H in a magnetic field of 0.8 and in a tube of radius 4, odd in z: a lower bound from the local energy, built term by term

An electron moves at distance r from a charge 1 fixed at the origin, and at distance ρ from the z axis. A magnetic field of strength 0.8 is parallel to z. In the symmetric gauge, and with spin left out, it adds 0.8²/8 times the squared distance from the axis. A hard wall confines it to ρ ≤ 4. E is the lowest level with angular momentum 0 about the z axis that is odd in z. In atomic units
  H = −∇²/2 + V, with V = 2ρ²/25 − 1/r.
A large variational calculation gives E ≈ 0.156107 (computed). The task is to prove a lower bound without a basis set.

The configurations are 0 ≤ ρ ≤ r with ρ ≤ 4. The lowest state is unique and has no nodes beyond those that its symmetry forces, so it is χ times a function of r and ρ, where χ = z. As ∇²χ = 0, ∇²(χf) = χΔf, where Δf = ∇²f + 2∇χ·∇f/χ. Then
  |∇r|² = 1, |∇ρ|² = 1, ∇r·∇ρ = ρ/r, Δr = 4/r, Δρ = 1/ρ.

The local energy of φ = χ exp(−S) is
  W = Hφ/φ = V + ΔS/2 − |∇S|²/2.
For any state ψ of this form, integration by parts gives ⟨ψ|H − W|ψ⟩ = ∫|∇ψ − ψ∇φ/φ|²/2 ≥ 0, so E ≥ inf W (Barta's inequality). Here S must be finite inside the region. It may have cusps, but no kink across a surface, which would add a delta function to W. W is concave in the coefficients of S, so optimizing them is a convex problem with one constraint for each configuration, and only a few constraints are active. Adding a multiple of f to S changes W at the rate Δf/2 − ∇S·∇f. It can raise the best bound by at most its coefficient times the sum of these rates, weighted by the active constraints' Lagrange multipliers. Limits are for ε → 0⁺. Where W diverges, the constraint is that its leading coefficient is not negative, and the rates are those of that coefficient. The rates use the printed coefficients. Multipliers and optimized values are only computed. The multipliers add up to 1, apart from those where W diverges, and negligible ones are left out. “Proved” means that W ≥ the bound, with its denominators cleared, was verified rigorously for all configurations by Bernstein subdivision. Proved bounds are rounded down, and the gaps and their percentages come from the bounds and E as printed.

Start with S = αr + β ln(16 − ρ²), for which
  W = (2α − 1)/r − α²/2 + 2ρ²/25 − 2β/(16 − ρ²) + 2αβρ²/(r(16 − ρ²)) − 2(β² + β)ρ²/(16 − ρ²)².
With β = −0.97 and α = 0.51, E ≥ −0.009 is proved, which leaves a gap of 0.17 to the computed E.
At the optimum, the active constraints are:
  (1) r = 1/ε, ρ = 0 (far away, along the axis): W → −α²/2 − β/8, multiplier 0.867
  (2) r = 0.5, ρ = 0.5 (perpendicular to the axis): multiplier 0.13
  (3) r = 3.9, ρ = 3.9 (perpendicular to the axis): multiplier 0.003
Constraint (2) lies on r = ρ, where
  W = (2α − 1)/ρ + 2ρ²/25 − 2β/(16 − ρ²) − 2βρ²/(16 − ρ²)² − (α − 2βρ/(16 − ρ²))²/2.

Each new term comes from a scan of simple ones, with constants sized from the variational wave function. Every candidate in turn is added, with all the coefficients roughly optimized, and one is picked by how much of the gap it closes, with a penalty for a long Δf. The other candidates shown are sampled afterwards, favouring those that gain, but leaving out any that beat it or nearly tie. Pairs of the candidates shown are tried too, though some may be skipped. A pair is kept only if it looks clearly better than those tried that include the term picked and have no tiny coefficient. The search also tries dropping a term that it added earlier, or changing any constant in it. These tries are reported only when they are adopted.

Round 1. About 60 candidates are tried for a term γf, including these:
  f = r²ρ²/(3 + r²), Δf = 4r²/(3 + r²) + 18ρ²/(3 + r²) − 26r²ρ²/(3 + r²)² + 8r⁴ρ²/(3 + r²)³.
  f = ρ⁴, Δf = 16ρ².
  f = ρ⁴/(10 + r)⁴, Δf = 16ρ²/(10 + r)⁴ − 48ρ⁴/(r(10 + r)⁵) + 20ρ⁴/(10 + r)⁶.
  f = ρ²/(10 + r)², Δf = 4/(10 + r)² − 16ρ²/(r(10 + r)³) + 6ρ²/(10 + r)⁴.
  f = ρ⁴/r², Δf = 16ρ²/r² − 18ρ⁴/r⁴.
  f = ρ⁴/(30 + r²), Δf = 16ρ²/(30 + r²) − 26ρ⁴/(30 + r²)² + 8r²ρ⁴/(30 + r²)³.
  f = ρ³/r, Δf = 9ρ/r − 8ρ³/r³.
With all the coefficients optimized again:
  f | rates at (1), (2), (3) | weighted sum | best γ | bound
  r²ρ²/(3 + r²) | 2, 0.69, −74 | 1.6 | 0.15 | 0.100
  ρ⁴ | 0, 1.7, −2300 | −6.7 | −0.00095 | −0.001
  ρ⁴/(10 + r)⁴ | 0, 0.00012, −0.045 | −0.00012 | −42 | −0.002
  ρ²/(10 + r)² | 0, 0.0098, −0.29 | 0.00040 | no gain (meaning under about 1% of what is left to gain)
  ρ⁴/r² | 0, −1.6, −80 | −0.45 | no gain
  ρ⁴/(30 + r²) | 0, 0.056, −43 | −0.12 | −0.052 | −0.002
  ρ³/r | 0, −0.072, −78 | −0.24 | no gain
Keep r²ρ²/(3 + r²), so that S = αr + β ln(16 − ρ²) + γr²ρ²/(3 + r²).
With γ = 0.148, β = −0.01 and α = 0.63, E ≥ 0.097 is proved, which leaves a gap of 0.059.
At the optimum, the active constraints are:
  (1) r = 1.73, ρ = 0 (along the axis): W = −α²/2 + 200α/173 − β/8 + 59858γ/59929 − 100/173, multiplier 0.6
  (2) r = 1/ε, ρ = 0 (far away, along the axis): W → −α²/2 − β/8 + 2γ, multiplier 0.27
  (3) r = 3.49, ρ = 3.49 (perpendicular to the axis): multiplier 0.13
Constraint (1) lies on ρ = 0, where
  W = (2α − 1)/r − α²/2 − β/8 + 2γr²/(3 + r²).

Round 2. About 60 candidates are tried for a term δf, including these:
  f = ρ²/(1 + r)², Δf = 4/(1 + r)² − 16ρ²/(r(1 + r)³) + 6ρ²/(1 + r)⁴.
  f = ρ³/(10 + r), Δf = 9ρ/(10 + r) − 10ρ³/(r(10 + r)²) + 2ρ³/(10 + r)³.
  f = ρ²/(3 + r)², Δf = 4/(3 + r)² − 16ρ²/(r(3 + r)³) + 6ρ²/(3 + r)⁴.
  f = ρ⁴.
  f = ρ⁴/(r³(10 + r)), Δf = 16ρ²/(r³(10 + r)) − 24ρ⁴/(r⁵(10 + r)) − 6ρ⁴/(r⁴(10 + r)²) + 2ρ⁴/(r³(10 + r)³).
With all the coefficients optimized again:
  f | rates at (1), (2), (3) | weighted sum | best δ | bound
  ρ²/(1 + r)² | 0.27, 0, −0.25 | 0.13 | 0.24 | 0.125
  ρ³/(10 + r) | 0, 0, −3.2 | −0.42 | −0.14 | 0.128
  ρ²/(3 + r)² | 0.089, 0, −0.16 | 0.033 | 0.87 | 0.118
  ρ⁴ | 0, 0, −180 | −23 | −0.0028 | 0.136
  ρ⁴/(r³(10 + r)) | 0, 0, −0.19 | −0.025 | −0.73 | 0.115
Keep ρ⁴, so that S = αr + β ln(16 − ρ²) + γr²ρ²/(3 + r²) + δρ⁴.
With δ = −0.003, γ = 0.1, β = −0.88 and α = 0.582, E ≥ 0.135 is proved, which leaves a gap of 0.021.
At the optimum, the active constraints are:
  (1) r = 2.89, ρ = 1.46 (at 30° to the axis): multiplier 0.77
  (2) r = 1.7, ρ = 0 (along the axis): W = −α²/2 + 20α/17 − β/8 + 578γ/589 − 10/17, multiplier 0.21
  (3) r = 3.5, ρ = 3.5 (perpendicular to the axis): multiplier 0.02

Round 3. About 60 candidates are tried for a term ηf, including these:
  f = ρ⁴/r, Δf = 16ρ²/r − 10ρ⁴/r³.
  f = r³, Δf = 18r. It makes ε⁴W → −9η²/2 at r = 1/ε, ρ = 0, so η = 0.
  f = ρ²/(3 + r²), Δf = 4/(3 + r²) − 18ρ²/(3 + r²)² + 8r²ρ²/(3 + r²)³.
  f = ln(30 + r²), Δf = 10/(30 + r²) − 4r²/(30 + r²)².
  f = ρ⁴/(3 + r²), Δf = 16ρ²/(3 + r²) − 26ρ⁴/(3 + r²)² + 8r²ρ⁴/(3 + r²)³.
With all the coefficients optimized again:
  f | rates at (1), (2), (3) | weighted sum | best η | bound
  ρ⁴/r | 2.5, 0, −77 | 0.39 | 0.0013 | 0.1361
  ρ²/(3 + r²) | −0.021, 0.34, −0.39 | 0.047 | 0.045 | 0.1373
  ln(30 + r²) | −0.00064, 0.087, −0.29 | 0.012 | 0.37 | 0.1383
  ρ⁴/(3 + r²) | 0.57, 0, −16 | 0.12 | 0.0033 | 0.1361
Keep ln(30 + r²), so that S = αr + β ln(16 − ρ²) + γr²ρ²/(3 + r²) + δρ⁴ + η ln(30 + r²).
With η = 0.4, δ = −0.003, γ = 0.1, β = −0.86 and α = 0.54, E ≥ 0.1376 is proved, which leaves a gap of 0.019.
At the optimum, the active constraints are:
  (1) r = 3.27, ρ = 1.44 (at 26° to the axis): multiplier 0.77
  (2) r = 1.3, ρ = 0 (along the axis): multiplier 0.19
  (3) r = 9, ρ = 0 (along the axis): multiplier 0.02
  (4) r = 3.57, ρ = 3.57 (perpendicular to the axis): multiplier 0.02

Round 4. About 55 candidates are tried for a term ζf, including these:
  f = r²/(10 + r), Δf = 10/(10 + r) − 8r/(10 + r)² + 2r²/(10 + r)³.
  f = ρ⁶, Δf = 36ρ⁴.
  f = ρ²/(1 + r)².
  f = ρ⁴/(r³(3 + r)), Δf = 16ρ²/(r³(3 + r)) − 24ρ⁴/(r⁵(3 + r)) − 6ρ⁴/(r⁴(3 + r)²) + 2ρ⁴/(r³(3 + r)³).
With all the coefficients optimized again:
  f | rates at (1), (2), (3), (4) | weighted sum | best ζ | bound
  r²/(10 + r) | −0.0332, 0.279, −0.262, −0.908 | 0.0040 | no gain
  ρ⁶ | 54, 0, 0, −6200 | −82 | −0.000045 | 0.1404
  ρ²/(1 + r)² | 0.0037, 0.38, 0.02, −0.31 | 0.069 | 0.081 | 0.1423
  ρ⁴/(r³(3 + r)) | 0.033, 0, 0, −0.41 | 0.017 | 0.039 | 0.1390
Keep ρ²/(1 + r)², so that S = αr + β ln(16 − ρ²) + γr²ρ²/(3 + r²) + δρ⁴ + η ln(30 + r²) + ζρ²/(1 + r)².
With ζ = 0.08, η = 0.4, δ = −0.0025, γ = 0.103, β = −0.77 and α = 0.5221, E ≥ 0.1418 is proved, which leaves a gap of 0.014.
At the optimum, the active constraints are:
  (1) r = 2.78, ρ = 1.57 (at 34° to the axis): multiplier 0.62
  (2) r = 8, ρ = 0 (along the axis): multiplier 0.16
  (3) r = 1.3, ρ = 0 (along the axis): multiplier 0.13
  (4) r = 2.6, ρ = 2.6 (perpendicular to the axis): multiplier 0.06
  (5) r = 0.56, ρ = 0.56 (perpendicular to the axis): multiplier 0.02
  (6) r = 3.4, ρ = 3.4 (perpendicular to the axis): multiplier 0.01

Round 5. About 50 candidates are tried for a term κf, including these:
  f = r²ρ²/(30 + r²), Δf = 4r²/(30 + r²) + 18ρ²/(30 + r²) − 26r²ρ²/(30 + r²)² + 8r⁴ρ²/(30 + r²)³.
  f = ρ³/r², Δf = 9ρ/r² − 14ρ³/r⁴.
  f = ρ⁶.
  f = ρ²/(0.5 + ρ), Δf = 4/(0.5 + ρ) − 5ρ/(0.5 + ρ)² + 2ρ²/(0.5 + ρ)³.
  f = r²ρ²/(10 + r²), Δf = 4r²/(10 + r²) + 18ρ²/(10 + r²) − 26r²ρ²/(10 + r²)² + 8r⁴ρ²/(10 + r²)³.
With all the coefficients optimized again:
  f | rates at (1), (2), (3), (4), (5), (6) | weighted sum | best κ | bound
  r²ρ²/(30 + r²) | 0.12, 1.4, 0.11, −0.70, 0.098, −4.5 | 0.23 | 0.083 | 0.1457
  ρ³/r² | 0.056, 0, 0, −2.3, −5.1, −2.8 | −0.23 | −0.0055 | 0.1429
  ρ⁶ | 67.3, 0, 0, −126, 1.56, −3190 | 2.3 | no gain
  ρ²/(0.5 + ρ) | −0.36, 4, 4, −1.1, 0.41, −1.9 | 0.86 | 0.0020 | 0.1427
  r²ρ²/(10 + r²) | 0.072, 1.7, 0.29, −1.9, 0.28, −8.2 | 0.16 | 0.037 | 0.1437
Keep r²ρ²/(30 + r²), so that S = αr + β ln(16 − ρ²) + γr²ρ²/(3 + r²) + δρ⁴ + η ln(30 + r²) + ζρ²/(1 + r)² + κr²ρ²/(30 + r²).
With κ = 0.08, ζ = 0.14, η = 0.2, δ = −0.0027, γ = 0.08, β = −0.71 and α = 0.555, E ≥ 0.1454 is proved, which leaves a gap of 0.011.
At the optimum, the active constraints are:
  (1) r = 3.31, ρ = 1.51 (at 27° to the axis): multiplier 0.71
  (2) r = 2.1, ρ = 0 (along the axis): multiplier 0.2
  (3) r = 0.8, ρ = 0.8 (perpendicular to the axis): multiplier 0.06
  (4) r = 3.45, ρ = 3.45 (perpendicular to the axis): multiplier 0.03

Round 6. About 45 candidates are tried for a term νf, including these:
  f = ρ⁴/r³, Δf = 16ρ²/r³ − 24ρ⁴/r⁵.
  f = ρ²/(3 + r)².
  f = ρ⁴/(r³(1 + r)), Δf = 16ρ²/(r³(1 + r)) − 24ρ⁴/(r⁵(1 + r)) − 6ρ⁴/(r⁴(1 + r)²) + 2ρ⁴/(r³(1 + r)³).
  f = r/(0.5 + ρ²), Δf = 4/(r(0.5 + ρ²)) − 4r/(0.5 + ρ²)² − 4ρ²/(r(0.5 + ρ²)²) + 8rρ²/(0.5 + ρ²)³. It makes εW → −8ν at r = 1/ε, ρ = 0, so ν ≤ 0.
One more from the sample is left out, because its weighted sum of rates is unreliable.
With all the coefficients optimized again:
  f | rates at (1), (2), (3), (4) | weighted sum | best ν | bound
  ρ⁴/r³ | 0.19, 0, −5.7, −3.3 | −0.31 | −0.0071 | 0.1470
  ρ²/(3 + r)² | −0.0043, 0.077, −0.032, −0.20 | 0.0044 | 1.4 | 0.1515
  ρ⁴/(r³(1 + r)) | 0.046, 0, −3.8, −0.48 | −0.21 | −0.016 | 0.1476
  r/(0.5 + ρ²) | 1.2, −16, 1.2, 0.20 | −2.3 | no gain
Keep ρ²/(3 + r)², so that S = αr + β ln(16 − ρ²) + γr²ρ²/(3 + r²) + δρ⁴ + η ln(30 + r²) + ζρ²/(1 + r)² + κr²ρ²/(30 + r²) + νρ²/(3 + r)².
With ν = 1.35, κ = 0.113, ζ = −0.12, η = 0.52, δ = −0.00165, γ = 0.062, β = −0.443 and α = 0.506, E ≥ 0.1513 is proved, which leaves a gap of 0.0048.

In all, S = 0.506r − 0.443 ln(16 − ρ²) + 0.062r²ρ²/(3 + r²) − 0.00165ρ⁴ + 0.52 ln(30 + r²) − 0.12ρ²/(1 + r)² + 0.113r²ρ²/(30 + r²) + 1.35ρ²/(3 + r)²
gives E ≥ 0.1513. The gap is 2.9% of the first one. Optimized, all the terms give 0.1515, and leaving out one that was added earlier would give:
  without r²ρ²/(3 + r²): 0.1453
  without ρ⁴: 0.1398
  without ln(30 + r²): 0.1453
  without ρ²/(1 + r)²: 0.1494
  without r²ρ²/(30 + r²): 0.1426